An off-centre donor in a parabolic dot and a magnetic field

The confinement has ω_x = 0.1, ω_y = 0.1 and ω_z = 0.1, and B = 1 lies along z. In effective atomic units and without spin, H = ½(p + A)² + 0.005x² + 0.005y² + 0.005(z − 2)² − 1/r, with A = (−½y, ½x, 0). Enclose E, the lowest level with L_z = m = −1, in the 3D continuum.

Bounds, including intermediate ones, are rounded outwards (lower ones down, upper ones up), and each ε up to which W ≥ 0 is proved is rounded down. Gaps and percentages come from the printed numbers.

In this sector H = H₀ − 1/r with H₀ = ½p² + 0.13ρ² + 0.005z² − 0.02z − 0.48, where ρ² = x² + y². Its transverse frequency is 0.5099. Its spectrum in the sector starts at E₀ = 2·0.5099 + 0.5·0.1 − 0.5 ≈ 0.5698.

Dropping the harmonic terms leaves the Coulomb level n = 2, so E ≥ −1/8 − 0.5. By the diamagnetic inequality, 0.455(p + A)² − 1/r ≥ −0.5/0.91. The rest of H is at least 0.0781, so E ≥ −0.4714. The tangent 0.13ρ² ≥ 0.4415 − 0.375/ρ² turns |m| = 1 into 0.5 and n into 1.5, so dropping the well in z, E ≥ −0.2808. Giving 0.21p² to the attraction puts its level n = 2 at −0.125/0.42. Then H₀ − 0.21p² starts at 1.0698·√0.58 − 0.5 ≥ 0.3147. Together, E ≥ 0.0170. From above, the trial function r e^(−λr) with nℓ = 2p has ⟨H⟩ = 0.5λ² − 0.5λ − 0.48 + 0.7875/λ², and λ = 1.3 gives E ≤ 0.1810.

To prove E ≥ ε, show that H − ε has no negative eigenvalue. For a share t of the kinetic energy, write H − ε = [t(p² + λ²)/2 − 1/r] + W. The bracket is diagonal in the Sturmians, which are Coulomb functions with the common exponent λ and ⟨1/r⟩ = 1. Its entries are tλn − 1, with n = radial nodes + ℓ + 1, so only the first few are negative. If W ≥ 0, then W ≥ WP(PWP)⁻¹PW for any projector P (Aronszajn), and with P on a few Sturmians that leaves a finite matrix. For one function φ, with w = ⟨s, Wφ⟩ on each Sturmian s, the determinant changes sign, so that one negative eigenvalue is lifted, if ⟨φ, Wφ⟩ + Σw²/(tλn − 1) < 0. Sturmians left out of a table have w = 0.

Take t = 0.3, λ = 1.5 and ε = 0.057. Then H₀ − 0.15p² starts at 1.069804·√0.7 − 0.5 ≥ 0.39506. That is at least ε + tλ²/2 = 0.3945, so W ≥ 0. For the single Sturmian φ with nℓ = 2p,
  Wφ = [2.1/r − 1.662 + 0.13ρ² + 0.005z² − 0.02z]φ.
The table has each operator's element between s and φ at λ = 1. By scaling, w is their sum with the weights −1.662/1.5 = −1.108, 0.13/1.5³ ≈ 0.038519, 0.005/1.5³ ≈ 0.0014815 and −0.02/1.5² ≈ −0.0088889, plus 2.1 for s = φ.
s (nℓ) | overlap | ρ² | z² | z | w | tλn − 1 | w²/(tλn − 1)
2p | 2 | 12 | 3 | 0 | 0.3507 | −0.1 | −1.230
3p | −1 | −18 | −9/2 | 0 | 0.4080 | 0.35 | 0.4756
3d | 0 | 0 | 0 | 3 | −0.02667 | 0.35 | 0.0020
4p | 0 | 18√10/5 | 9√10/10 | 0 | 0.4427 | 0.8 | 0.2450
4d | 0 | 0 | 0 | −√6/2 | 0.01089 | 0.8 | 1.5e-4
4f | 0 | −8√15/5 | 8√15/5 | 0 | −0.2295 | 0.8 | 0.06584
5p | 0 | −6√5/5 | −3√5/10 | 0 | −0.1044 | 1.25 | 0.008719
5f | 0 | 2√30/5 | −2√30/5 | 0 | 0.08115 | 1.25 | 0.005268
The last column and ⟨φ, Wφ⟩ = 0.3507 add up to −0.077 < 0. That lifts the bracket's only negative entry, so E ≥ 0.057.

Now P takes all Sturmians with n ≤ N. The upper bound is Rayleigh–Ritz's in the same shells, with its own λ, and both are checked in interval arithmetic.
N | functions | λ | t | lower | upper | gap/binding | seconds, given λ
2 | 1 | 1.4 | 0.323 | 0.060 | 0.181 | 0.25 | 0.03
3 | 3 | 1.9 | 0.21 | 0.070 | 0.129 | 0.12 | 0.02
4 | 6 | 1.5 | 0.287 | 0.0783 | 0.098 | 0.041 | 0.03
6 | 15 | 1.5 | 0.285 | 0.0832 | 0.0878 | 0.0095 | 0.03
8 | 28 | 2.5 | 0.1315 | 0.08577 | 0.08641 | 0.0013 | 0.05
11 | 55 | 2.5 | 0.1314 | 0.086142 | 0.086172 | 6.2e-5 | 0.06
15 | 105 | 2 | 0.1887 | 0.08615783 | 0.08615830 | 9.7e-7 | 0.2
With E₀ ≈ 0.569803903, the binding energy obeys 0.48364560 ≤ E₀ − E ≤ 0.48364608, and relative gaps use its lower end. The earlier lower bounds fall short of the best upper one by 147% (free atom), 115% (diamagnetic inequality), 76% (tangent), 14% (shared kinetic energy) and 6.0% (one-function projection).

Keeping only the lowest angular momenta, at N = 11 and the same λ, with t searched afresh:
max ℓ | its weight in ψ at N = 15 (uncertified) | lower | upper
1 | 0.9458 | 0.070 | 0.117
2 | 0.0063 | 0.073 | 0.116
3 | 0.0431 | 0.0847 | 0.0901
4 | 0.0011 | 0.0847 | 0.0897
5 | 0.0031 | 0.08595 | 0.08676

At N = 11 and λ = 2.5, a small t leaves more Sturmians with tλn < 1, and a large t makes W ≥ 0 fail sooner:
t | 1/(tλ) | W ≥ 0 is proved up to ε = | lower
0.01 | 40.0 | 0.5331 | none found
0.03 | 13.3 | 0.4598 | none found
0.07 | 5.71 | 0.3129 | 0.08598
0.1314 | 3.04 | 0.0864 | 0.086142
0.26 | 1.54 | −0.3923 | −0.393

The best Ritz function's moments (uncertified), with the first trial's in brackets, are ⟨1/r⟩ ≈ 0.565 (0.650), ⟨ρ²⟩ ≈ 3.22 (3.55), ⟨z²⟩ ≈ 1.74 (0.888) and ⟨z⟩ ≈ 0.226 (0).

Other levels, bounded the same way:
sector | level | lower | upper | level − E ≥ | ≤
m = 0 | 1 | −0.30266 | −0.30263 | −0.38882 | −0.38878
m = −2 | 1 | 0.20190 | 0.20191 | 0.11574 | 0.11576
m = −3 | 1 | 0.26631 | 0.26634 | 0.18015 | 0.18019

Varying B:
B | E₀ | binding at least | at most
0.35 | 0.2781 | 0.34389 | 0.34392
0.7 | 0.4280 | 0.42640 | 0.42641
1 | 0.5698 | 0.48364 | 0.48365
1.4 | 0.7642 | 0.54729 | 0.54731